Lehmann's bounds on two ¹A₁ levels of LiH₄⁵⁺ (centred square, R = 1.5 bohr)

Two electrons move in the continuum around fixed nuclei: Li, H(2), H(3) and H(4) go round a square, at a distance R from H(1) at its centre, where R = 1.5. In atomic units Ĥ = h₁ + h₂ + 1/r₁₂, with h = −∇²/2 − 1/r_H(1) − 3/r_Li − 1/r_H(2) − 1/r_H(3) − 1/r_H(4). Energies omit the nuclear repulsion, 3·1/1.5 + 3/1.5 + 2·1/2.121 + 2·3/2.121 + 1/3 + 3/3 ≈ 9.105. The point group is C2v, with H(1) at (0, 0, −0.43), Li at (0, 0, 1.07), H(2) at (0, 1.50, −0.43) and H(3) at (0, 0, −1.93) and the others placed by symmetry. In the sector ¹A₁ (totally symmetric), the levels are E₀ ≤ E₁ ≤ …, with each multiplet counted once. Enclose the lowest few together.

Energy bounds are rounded outwards (lower ones and ρ down, upper ones up), and certified gaps are rounded up. The height above E₀ and its percentage come from the printed bounds.

The states of h below −1.19 are counted by the eigenvalues above 1 of its Birman–Schwinger kernel. Expanding that in 1925 Sturmians, with a bound on the rest, shows that eigenvalue number 28 is at most 0.974, so there are only 27: 12×a₁ + 6×b₂ + 6×b₁ + 3×a₂. Gaussian orbitals |i⟩ approximate those, and 4×a₁ + 2×b₁ + b₂ more allow for correlation. Bounds on their residuals prove h ≥ Σ eᵢ|i⟩⟨i| − 1.19(1 − P), where P projects on all 34. These are the main ones used below, with their radius about the centre of charge, their mean inverse distance from each kind of centre (which shows where they sit) and their e:

orbital | √⟨r²⟩ | ⟨1/r_H(1)⟩ | ⟨1/r_Li⟩ | ⟨1/r_H(2)⟩ | ⟨1/r_H(3)⟩ | e
1a₁ | 1.17 | 0.70 | 2.96 | 0.48 | 0.34 | −6.472
2a₁ | 1.18 | 1.39 | 0.77 | 0.69 | 0.64 | −4.104
3a₁ | 1.9 | 0.74 | 0.58 | 0.51 | 1.11 | −2.839
4a₁ | 2.1 | 0.67 | 0.66 | 0.62 | 0.37 | −2.664
5a₁ | 2.3 | 0.55 | 0.70 | 0.57 | 0.35 | −2.311
6a₁ | 2.4 | 0.63 | 0.54 | 0.44 | 0.46 | −2.032
7a₁ | 2.4 | 0.52 | 0.53 | 0.45 | 0.63 | −1.822

Without repulsion a configuration has its bare energy, the sum of its e. A state with an electron outside P is only known to lie above −6.472 − 1.19 = −7.662, a ceiling on every bound from these orbitals. Bazley's projection restores part of the repulsion: by Cauchy–Schwarz, 1/r₁₂ is at least the operator that is (Q r₁₂ Q)⁻¹ on a set Q of configurations and 0 elsewhere, so that replacement lowers every level.

Alone in Q, a configuration is lifted by 1/⟨r₁₂⟩, which is less than its true ⟨1/r₁₂⟩, while the others stay at their bare energies. The lowest few are:

sector | configuration | bare | ⟨r₁₂⟩ | bare + 1/⟨r₁₂⟩ | ⟨1/r₁₂⟩
¹A₁ | (1a₁)² | −6.472 − 6.472 = −12.944 | 0.7435 | −11.60 | 1.85
¹A₁ | 1a₁ 2a₁ | −6.472 − 4.104 = −10.576 | 1.702 | −9.99 | 0.780
¹A₁ | 1a₁ 3a₁ | −6.472 − 2.839 = −9.311 | 2.469 | −8.91 | 0.584
¹A₁ | 1a₁ 4a₁ | −6.472 − 2.664 = −9.136 | 1.970 | −8.63 | 0.664
¹A₁ | 1a₁ 5a₁ | −6.472 − 2.311 = −8.783 | 2.069 | −8.30 | 0.656
¹A₁ | 1a₁ 6a₁ | −6.472 − 2.032 = −8.504 | 2.397 | −8.09 | 0.549
¹A₁ | 1a₁ 7a₁ | −6.472 − 1.822 = −8.294 | 2.641 | −7.92 | 0.526

That projection supplies a ρ ≤ Eₙ. Take the lowest n Ritz functions ψ of K correlated Gaussians, with upper bounds λ and residuals r = (Ĥ − λ)ψ. If their matrix of (Ĥ − x)(Ĥ − ρ) has k negative eigenvalues, then at least k levels lie between x and ρ, so Eₙ₋ₖ > x. That is Lehmann's bound. Even with half its kinetic energy, h is certified to stay above −12.9. So with T the electrons' kinetic energy and any s > 0, Ĥ + c ≥ (T + s)/2 for c = 25.8 + s/2. Dividing the product by Ĥ + c gives a weighted bound, in which (ρ + c)μ takes the place of ‖r‖² when x is near λ, for a certified μ ≥ 2⟨r|(T + s)⁻¹|r⟩. For comparison, "one by one" estimates the gap from applying that to single functions from the top down, each taking as its ρ the better of the result for the level above and Bazley's bound on it.

¹A₁ has 16·17/2 (a₁⊗a₁) + 7·8/2 (b₂⊗b₂) + 8·9/2 (b₁⊗b₁) + 3·4/2 (a₂⊗a₂) = 206 configurations. With Q made from the lowest orbitals:

orbitals | size of Q | E₀ ≥ | E₁ ≥ | E₂ ≥
1 | 1 | −11.600 | −10.576 | −9.311
2 | 3 | −11.577 | −9.958 | −9.311
3 | 4 | −11.576 | −9.957 | −9.311
4 | 5 | −11.574 | −9.956 | −9.311
6 | 12 | −11.557 | −9.925 | −8.858
9 | 21 | −11.534 | −9.920 | −8.857
13 | 38 | −11.528 | −9.913 | −8.832
27 | 126 | −11.515 | −9.908 | −8.824
30 | 160 | −11.497 | −9.895 | −8.811
34 | 206 | −11.409 | −9.882 | −8.800

Take n = 2, ρ = −8.8, s = 5 and c = 28.3. In brackets is each Ritz value's gap to its weighted lower bound, with both rounded outwards:

K | λ₀ | λ₁ | seconds
8 | −11.213 (1.087) | −9.742 (2.251) | 0.6
16 | −11.249 (0.215) | −9.806 (1.003) | 1.5
32 | −11.259 (0.060) | −9.833 (0.220) | 3.5
64 | −11.2618 (0.0077) | −9.838 (0.037) | 9.5
128 | −11.26216 (0.00083) | −9.8388 (0.0043) | 34
256 | −11.26220 (0.00011) | −9.83888 (0.00049) | 130

At K = 256, the certified gaps compare with the estimates from the matrix's diagonal alone:

level | ‖r‖²/(ρ − λ) | unweighted gap | μ(ρ + c)/(ρ − λ) | weighted gap | one by one
E₀ | 0.616/2.46220 ≈ 0.25 | 0.26 | 1.29×10⁻⁵·19.5/2.46220 ≈ 0.00010 | 0.00011 | 0.00017
E₁ | 0.448/1.03888 ≈ 0.43 | 0.43 | 2.54×10⁻⁵·19.5/1.03888 ≈ 0.00048 | 0.00049 | 0.00048

level | leading configurations (uncertified) | best enclosure | height above E₀
E₀ | (1a₁)² 95% | [−11.26231, −11.26220] | —
E₁ | 1a₁ 2a₁ 91% | [−9.83937, −9.83888] | [1.42283, 1.42343] (±0.021%)